Moment hierarchy for the spin-1 Heisenberg model on a five-coordinated trigonal net, J = (1, 0.5, 0.4)

Spins 1 sit on an infinite five-coordinated trigonal net. Its 3D cell has six sites (A1 to A6), and A4(1,0,1) is A4 shifted by (1,0,1) cells. Each cell's 15 bonds form three symmetry classes:
class 1, J₁ = 1: A1–A4(1,0,1), A2–A6(1,1,−1), A3–A5(0,1,1) (making dimers)
class 2, J₂ = 0.5: A1–A1(0,0,1), A2–A2(0,0,1), A3–A3(0,0,1), A4–A4(0,0,1), A5–A5(0,0,1), A6–A6(0,0,1) (making chains)
class 3, J₃ = 0.4: A1–A2, A1–A5, A2–A3, A3–A4, A4–A6, A5–A6 (making hexagons)
H = Σ J Sᵢ·Sⱼ counts each bond once, with ħ = 1. Bound the ground-state energy per site, e.

Bounds and proved ranges are rounded outwards (lower ends down, upper ends up), and a tiny safety margin can shift even round values. Gaps and percentages come from the printed numbers.

Let c₁, c₂, c₃ be the means of ⟨S·S⟩ over each class. Then e = 0.5 c₁ + 0.5 c₂ + 0.4 c₃. Squares give a first bound. Their four-spin terms cancel by S×S = iS, and an unbonded pair is given its extreme S·S.
Let S be A1's spin, and L₁ the spin of A4(1,0,1), L₂ the sum over A1(0,0,1), A1(0,0,−1) and L₃ the sum over A2, A5. For U = −3.3 S − L₁ − 0.46 L₂ − 0.36 L₃ + iS×(L₁ + 0.46 L₂ + 0.36 L₃) and V = 3.3 + S·(L₁ + 0.46 L₂ + 0.36 L₃),
  0 ≤ U†·U + V² = 32.67 + 16.8 S·L₁ + 8.4732 S·L₂ + 6.7392 S·L₃ + 3L₁² + 2.76 L₁·L₂ + 2.16 L₁·L₃ + 0.6348 L₂² + 0.9936 L₂·L₃ + 0.3888 L₃².
On average S·L₁ = c₁, S·L₂ = 2c₂, S·L₃ = 2c₃, L₁² = 2, L₁·L₂ ≤ 2, L₁·L₃ ≤ 2, L₂² ≤ 6, L₂·L₃ ≤ 4 and L₃² ≤ 6, so 16.8 c₁ + 16.9464 c₂ + 13.4784 c₃ ≥ −58.626.
Multiplying by 0.0295 gives e ≥ −1.72947 + R, with the remainder R = 0.0044 c₁ + 0.00009 c₂ + 0.00239 c₃ (rounded away from zero). Since c₁ ≥ −2, c₂ ≥ −2 and c₃ ≥ −2, R ≥ −0.01376. So e ≥ −1.7433.

Any state bounds e from above. These repeat a unit along the given cell vectors, perhaps with commuting or disjoint gates on top, so that interval arithmetic can evaluate them on the infinite lattice.
optimized unit | repeated by | e ≤
24 unentangled spins | (1,2,0) (1,0,1) (0,0,2) | −1.2628
24 spins with 60 commuting gates exp(−iθSᶻSᶻ), one a bond, in local axes | (1,2,0) (1,0,1) (0,0,2) | −1.4406
three 8-site clusters | (1,2,0) (1,0,1) (0,0,2) | −1.4166
three 8-site clusters joined by twelve 2-site gates | (1,2,0) (1,0,1) (0,0,2) | −1.4512

The matrix ⟨P†Q⟩ over any list of operators is positive semidefinite in every state. A ground state averaged over symmetries keeps its energy, so entries can be equated under translations and 12 point operations, and many vanish or coincide by spin symmetries and time reversal. Optimizing over the remaining entries, or moments, is a semidefinite program, whose dual certificate is verified in interval arithmetic. The list is centred on A1, with 1 included, and reach is the sum of an operator's sites' distances from the centre, in bonds. For example, with A1, A4(1,0,1), A1(0,0,1) as sites 0 to 2, the matrix's real part, summed over components, includes
P \ Q | S₀ | S₁ | S₂ | iS₀×S₁ | iS₀×S₂
S₀ | 2 | c₁ | c₂ | −c₁ | −c₂
S₁ | c₁ | 2 | ⟨S₁·S₂⟩ | c₁ | 0
S₂ | c₂ | ⟨S₁·S₂⟩ | 2 | 0 | c₂
iS₀×S₁ | −c₁ | c₁ | 0 | 4 − c₁ − ⟨(S₀·S₁)²⟩ | 2⟨S₁·S₂⟩ − Re⟨(S₀·S₁)(S₀·S₂)⟩
iS₀×S₂ | −c₂ | 0 | c₂ | 2⟨S₁·S₂⟩ − Re⟨(S₀·S₁)(S₀·S₂)⟩ | 4 − c₂ − ⟨(S₀·S₂)²⟩

rung | operators added (how many) | moments | e ≥ | relative gap to −1.4512 | uncertified c₁, c₂, c₃ | seconds
1 | Sᵢ to reach 1 (6) | 10 | −2.8001 | 93% | −2.00, −2.00, −2.00 | <0.1
2 | Sᵢ to reach 3 (51) | 135 | −2.6331 | 81% | −1.90, −1.90, −1.84 | <0.1
3 | Sᵢ·Sⱼ on bonds to reach 3 (25) | 226 | −2.6331 | 81% | −1.90, −1.90, −1.84 | <0.1
4 | Sᵢ×Sⱼ on bonds to reach 3 (25) | 382 | −1.6130 | 11% | −1.38, −1.07, −0.97 | 0.1
5 | rank-2 SᵢSⱼ on bonds to reach 3 (25) | 382 | −1.6129 | 11% | −1.38, −1.07, −0.97 | 0.1
6 | products of spins two steps apart to reach 2 (72) | 1031 | −1.5852 | 9.2% | −1.37, −1.05, −0.94 | 0.8
7 | three-spin products to reach 2 (40) | 1310 | −1.5836 | 9.1% | −1.37, −1.05, −0.94 | 1
8 | Sᵢ to reach 4 (113); Sᵢ·Sⱼ on bonds to reach 5 (75); Sᵢ×Sⱼ on bonds to reach 5 (75); rank-2 SᵢSⱼ on bonds to reach 5 (75) | 4236 | −1.5681 | 8.1% | −1.36, −1.04, −0.92 | 20
Rank 2 is the symmetric traceless part of the tensor product, and pairs two steps apart get all three products. Three-spin products live on connected triples, as Sᵢ(Sⱼ·Sₖ) and Sᵢ·(Sⱼ×Sₖ). The levels of a two-arm star require 2c₃ ≥ −3, but rungs 1, 2 and 3 have −4.00, −3.68 and −3.68. Rung 4 has −1.94.

Starting from rung 7's −1.5836, each group of operators is either dropped or extended by one shell, and the extensions' gains were used to choose rung 8:
operators | e ≥ if dropped | next reach (how many) | moments | e ≥ if extended
Sᵢ | −1.7203 | 4 (113) | 2442 | −1.5719
Sᵢ·Sⱼ on bonds | −1.5976 | 5 (75) | 1911 | −1.5834
Sᵢ×Sⱼ on bonds | −1.6383 | 5 (75) | 2503 | −1.5737
rank-2 SᵢSⱼ on bonds | −1.5836 | 5 (75) | 3104 | −1.5836
products of spins two steps apart | −1.6033 | not run | – | –
three-spin products | −1.5852 | 3 (120) | 2811 | −1.5819
Dropping Sᵢ costs most, 0.1367 or 103% of that rung's gap. Of the extensions that were run, that of Sᵢ gains most, 0.0117 or 8.8% of that rung's gap. Adding Sᵢ×Sⱼ on bonds gained 1.0201 at first, but only 0.0547 of that is lost by dropping them now.

Rung 8 raises the −1.7433 worked out above to −1.5681, with a separate certificate that isn't printed. So −1.5681 ≤ e ≤ −1.4512, which is 0.1884 to 0.3053 below the unentangled state's −1.2628. Minimizing and maximizing a mean under rung 7 and e ≤ −1.4512 bounds it too.
symmetry-averaged mean | rung 8, uncertified | best trial state | proved range
c₁ | −1.361 | −1.324 | −1.763 to −0.794
c₂ | −1.040 | −1.084 | −1.330 to −0.531
c₃ | −0.919 | −0.618 | −1.280 to −0.318
S·S on A1–A4(1,0,0) (2 steps) | 0.778 | not run | ≥ 0.210
S·S on A1–A2(0,0,1) (2 steps) | 0.631 | not run | 0.041 to 0.962
S·S on A1–A4(1,0,−1) (3 steps) | −0.507 | not run | −1.318 to 0.657
S·S on A1–A2(0,0,2) (3 steps) | −0.400 | not run | not run
S·S on A1–A3(1,0,−1) (4 steps) | 0.170 | not run | not run

At other values of the spin S, rung 7 and a state with commuting gates, its repeating unit and angles chosen afresh for each row, give these bounds, beside the rung's uncertified means, all divided by S²:
S | e/S² ≥ | e/S² ≤ | relative gap | c₁ | c₂ | c₃ | S·S on A1–A4(1,0,0)
1/2 | −1.9015 | −1.6659 | 14% | −2.05 | −1.07 | −0.85 | 0.74
3/2 | −1.4891 | −1.3781 | 8.1% | −1.21 | −1.02 | −0.94 | 0.80
2 | −1.4439 | −1.3481 | 7.1% | −1.14 | −1.00 | −0.94 | 0.80
5/2 | −1.4173 | −1.3305 | 6.5% | −1.09 | −0.99 | −0.93 | 0.80
3 | −1.3999 | −1.3189 | 6.1% | −1.07 | −0.99 | −0.93 | 0.80